Stability against breakup of charges (+2, −1, +2, −3) of masses (5, 2, 1.5, 1) in a plane

Four point charges move in a continuous plane, with H = Σ pᵢ²/2mᵢ + Σᵢ<ⱼ qᵢqⱼ/rᵢⱼ and ħ = 1. Particles 1 to 4 have charges +2, −1, +2, −3 and masses 5, 2, 1.5, 1. E is the bottom of the spectrum, at zero total momentum. Labels such as 12 name groups of particles. Is there a bound state, and by how much?

All bounds are rounded outwards (lower ones down, upper ones up). Percentages come from the printed numbers and, except the first trial function's, are rounded down.

By the HVZ theorem the continuum starts at the lowest breakup into two fragments. A trial energy proves binding only against lower bounds on those. A fragment with no attraction counts as 0, and a pair with attraction −g/r and ν = 1/mᵢ + 1/mⱼ has −2g²/ν. Triples are bounded below by a verified local energy (Barta) or by their pairs. Upper bounds come from Gaussians or from their own breakups. Rounded outwards:
12: g = 2, ν = 0.7, energy [−11.429, −11.428]
14: g = 6, ν = 1.2, energy −60
23: g = 2, ν = 7/6, energy [−6.858, −6.857]
34: g = 6, ν = 5/3, energy −43.2
123: [−11.449, −11.428], not shown to be below its pair 12
124: [−60.103, −60.000], not shown to be below its pair 14
134: [−73.904, −73.505], at least 22% below its pair 14
234: [−43.261, −43.200], not shown to be below its pair 34

The breakups are:
fragments | their charges | energy
134 + 2 | +1, −1 | [−73.904, −73.505]
14 + 23 | −1, +1 | [−66.858, −66.857]
124 + 3 | −2, +2 | [−60.103, −60.000]
12 + 34 | +1, −1 | [−54.629, −54.628]
234 + 1 | −2, +2 | [−43.261, −43.200]
123 + 4 | +3, −3 | [−11.449, −11.428]
13 + 24 | +4, −4 | 0
The lowest is 134 + 2. If the lowest breakup has oppositely charged fragments, their 1/r tail binds them. Here every breakup is of that type. So the system is bound whatever a trial function gives.

A first trial function is exp(−Σ aᵢⱼrᵢⱼ²), with a₁₂ = 1.4, a₁₄ = 38, a₂₃ = 4.1, a₃₄ = 1.8 and the rest zero. Its kinetic energy is Σaν ≈ (1.4 × 0.7 + 38 × 1.2 + 4.1 × 7/6 + 1.8 × 5/3) ≈ 54.4. Each ⟨1/r⟩ is √(2π/Ω), where Ω is the pair's resistance in a network of conductances aᵢⱼ: Ω₁₂ = 0.3830, Ω₁₃ = 0.3620, Ω₁₄ = 0.02587, Ω₂₃ = 0.2053, Ω₂₄ = 0.3845, Ω₃₄ = 0.3551. The potential energy is −2 × 4.050 + 4 × 4.166 − 6 × 15.58 − 2 × 5.532 + 3 × 4.042 − 6 × 4.206 ≈ −109.1. The total, about −54.7, is 26% short of −73.904.

Sums of such Gaussians, with every aᵢⱼ locally optimized as a random search adds terms, under a growing cap on their widths, give in ball arithmetic the upper bounds U. Margins are relative, and rounded down.
Gaussians | U | margin below −73.904 | below −73.505 (no proof) | seconds
1 | −55.6 | −24.8% | −24.4% | 0.02
3 | −69.6 | −5.83% | −5.32% | 0.06
8 | −75.0 | 1.48% | 2.03% | 0.2
20 | −77.072 | 4.28% | 4.85% | 0.9
60 | −77.615 | 5.02% | 5.59% | 2.2
200 | −77.675 | 5.10% | 5.67% | 11

U first passes −73.904 with eight Gaussians. The system is bound, by at least 3.77. A separate splitting of H into triples gives E ≥ −83.54, so the binding energy is at most 10.1.

In the last trial state (⟨1/r⟩ is rounded so as to raise the energy, and ⟨r⟩ is uncertified):
pairs | qᵢqⱼ | ⟨1/r⟩ | ⟨r⟩ | ⟨r⟩ of the pair alone
12 | −2 | 6.4536 | 0.301 | 0.175
13 | +4 | 7.4119 | 0.208 | –
14 | −6 | 18.206 | 0.114 | 0.100
23 | −2 | 6.2426 | 0.307 | 0.292
24 | +3 | 5.1130 | 0.321 | –
34 | −6 | 10.951 | 0.187 | 0.139